Closed-walk bounds for the Kitaev model on a three-coordinated cubic net, K = (1, 1)

Spins 1/2, with their three Pauli matrices Γ, sit on an infinite three-coordinated cubic net. Its 3D cell has twelve sites (A1 to A12), and A12(0,−1,0) is A12 shifted by (0,−1,0) cells. Each cell's 18 bonds form two symmetry classes:
class 1, K₁ = 1: A1–A2, A3–A5, A4–A10, A6–A7, A8–A9, A11–A12(0,−1,0) (making dimers)
class 2, K₂ = 1: A1–A7(0,0,1), A1–A11, A2–A3, A2–A4, A3–A4(1,1,1), A5–A6, A5–A8(0,1,0), A6–A8, A7–A11(1,0,−1), A9–A10(2,0,1), A9–A12(2,0,0), A10–A12 (making chains)
A site uses a different Γ for each of its bonds in H = Σ K ΓᵢΓⱼ. Bound the ground-state energy per site, e, without assuming a flux sector.

Bounds are rounded outwards (lower ones down, upper ones up). Gaps come from the printed bounds.

Kitaev's mapping turns H into free Majorana fermions with conserved bond signs uᵢⱼ = −uⱼᵢ = ±1. For the best signs, e = −⟨|ε|⟩/2, averaged over the eigenvalues ε of Mᵢⱼ = iKuᵢⱼ. Row sums show |ε| ≤ 3. The moments μₙ = ⟨εⁿ⟩ count closed walks, and odd loops cancel against their reverses. Let w₁, w₂, w₃, w₄, w₅, w₆ be the mean product of iu around these loops, from −1 (π flux) to 1:
w₁: A1–A11–A12(0,−1,0)–A9(−2,−1,0)–A10(0,−1,1)–A4(0,−1,1)–A2(0,−1,1)–A3(0,−1,1)–A5(0,−1,1)–A8(0,0,1)–A6(0,0,1)–A7(0,0,1), three dodecagons a cell
w₂: A1–A2–A3–A5–A6–A7–A11(1,0,−1)–A1(1,0,−1)–A7(1,0,0)–A6(1,0,0)–A5(1,0,0)–A3(1,0,0)–A2(1,0,0)–A1(1,0,0)–A11(1,0,0)–A7(0,0,1), twelve 16-site loops a cell
w₃: A1–A2–A3–A5–A6–A8–A5(0,−1,0)–A3(0,−1,0)–A4(1,0,1)–A10(1,0,1)–A12(1,0,1)–A9(−1,0,1)–A8(−1,0,1)–A6(−1,0,1)–A7(−1,0,1)–A11, twelve 16-site loops a cell
w₄: A2–A3–A5–A8(0,1,0)–A6(0,1,0)–A5(0,1,0)–A3(0,1,0)–A2(0,1,0)–A4(0,1,0)–A3(−1,0,−1)–A5(−1,0,−1)–A6(−1,0,−1)–A8(−1,0,−1)–A5(−1,−1,−1)–A3(−1,−1,−1)–A4, six 16-site loops a cell
w₅: A1–A2–A3–A5–A6–A8–A5(0,−1,0)–A6(0,−1,0)–A8(0,−1,0)–A9(0,−1,0)–A12(2,−1,0)–A11(2,0,0)–A7(1,0,1)–A1(1,0,0)–A11(1,0,0)–A7(0,0,1), six 16-site loops a cell
w₆: A1–A2–A3–A5–A6–A7–A11(1,0,−1)–A12(1,−1,−1)–A9(−1,−1,−1)–A8(−1,−1,−1)–A5(−1,−2,−1)–A3(−1,−2,−1)–A4(0,−1,0)–A10(0,−1,0)–A12(0,−1,0)–A11, three 16-site loops a cell
With ΣK² = 3 at A1,
  μ₂ = 3
  μ₄ = 15
  μ₆ = 87
  μ₈ = 543
  μ₁₀ = 3543
  μ₁₂ = 23823 + 6w₁
  μ₁₄ = 163719 + 168w₁
  μ₁₆ = 1143999 + 2880w₁ + 32w₂ + 32w₃ + 16w₄ + 16w₅ + 8w₆

Cauchy–Schwarz gives e ≥ −√μ₂/2 ≥ −0.8661. An even polynomial that touches t = |ε| from above at 1 and 5/2 uses more:
  1475 + 2211t² − 272t⁴ + 16t⁶ − 3430t = (t − 1)²(2t − 5)²(59 + 28t + 4t²) ≥ 0.
Averaging gives 3430⟨|ε|⟩ ≤ 5420 for any flux. So e ≥ −271/343 > −0.7901.

For a trial sector, take u = 1 along each bond as listed, but −1 on A8–A9, repeated in every cell. Then w₁ = −1, w₂ = 1, w₃ = −1, w₄ = 1, w₅ = −1 and w₆ = −1, and this sector has μ₄ = 15 and μ₆ = 87. Hölder's inequality gives e ≤ −√(μ₂³/μ₄)/2 ≤ −0.6708, and polynomials under |ε| of degree 8, 12, 16, 20 and 32 give −0.7276, −0.7449, −0.7523, −0.7565 and −0.7621. An uncertified band sum is −0.7649.

Any even polynomial above |ε| on [0, 3] bounds e from below once every loop is given its worst flux. A linear program picks one of each degree, and Sturm's theorem checks it. The last two columns describe the uncertified optimum, and like the gap they use the loop relations.
degree | loop types | e ≥ | with loop relations | relative gap to −0.7621 | touches at t | w₁, w₂, w₃, w₄
2 | 0 | −0.8661 | −0.8661 | 14% | 1.7 | –
4 | 0 | −0.8204 | −0.8204 | 7.6% | 1.4, 3.0 | –
6 | 0 | −0.7899 | −0.7899 | 3.6% | 1.0, 2.4 | –
8 | 0 | −0.7829 | −0.7829 | 2.7% | 0.9, 2.3, 3.0 | –
10 | 0 | −0.7753 | −0.7753 | 1.7% | 0.7, 1.9, 2.6 | –
12 | 1 | −0.7731 | −0.7731 | 1.4% | 0.6, 1.8, 2.6, 3.0 | −1
14 | 1 | −0.7702 | −0.7702 | 1.1% | 0.5, 1.5, 2.2, 2.7 | −1
16 | 6 | −0.7696 | −0.7696 | 0.98% | 0.5, 1.4, 2.2, 2.7, 3.0 | −1, −1, −1, −1
18 | 12 | −0.7688 | −0.7685 | 0.84% | 0.5, 1.3, 1.9, 2.4, 2.7 | −1, −1, −1, −1
20 | 28 | −0.7687 | −0.7680 | 0.77% | 0.4, 1.2, 1.8, 2.4, 2.7, 3.0 | −1, −0.33, −1, −0.33
The 188 loop relations at degree 20 are among the linear inequalities that follow when two loops' signs fix that of a third.

The best lower bound is the table's entry for degree 20 with loop relations, from a separate polynomial that isn't printed. So −0.7680 ≤ e ≤ −0.7621. The 0.0059 between the bounds is too wide for this energy argument to fix the sign of w₁, w₂ or w₃. Only w₁, w₂ and w₃ were tested in this way.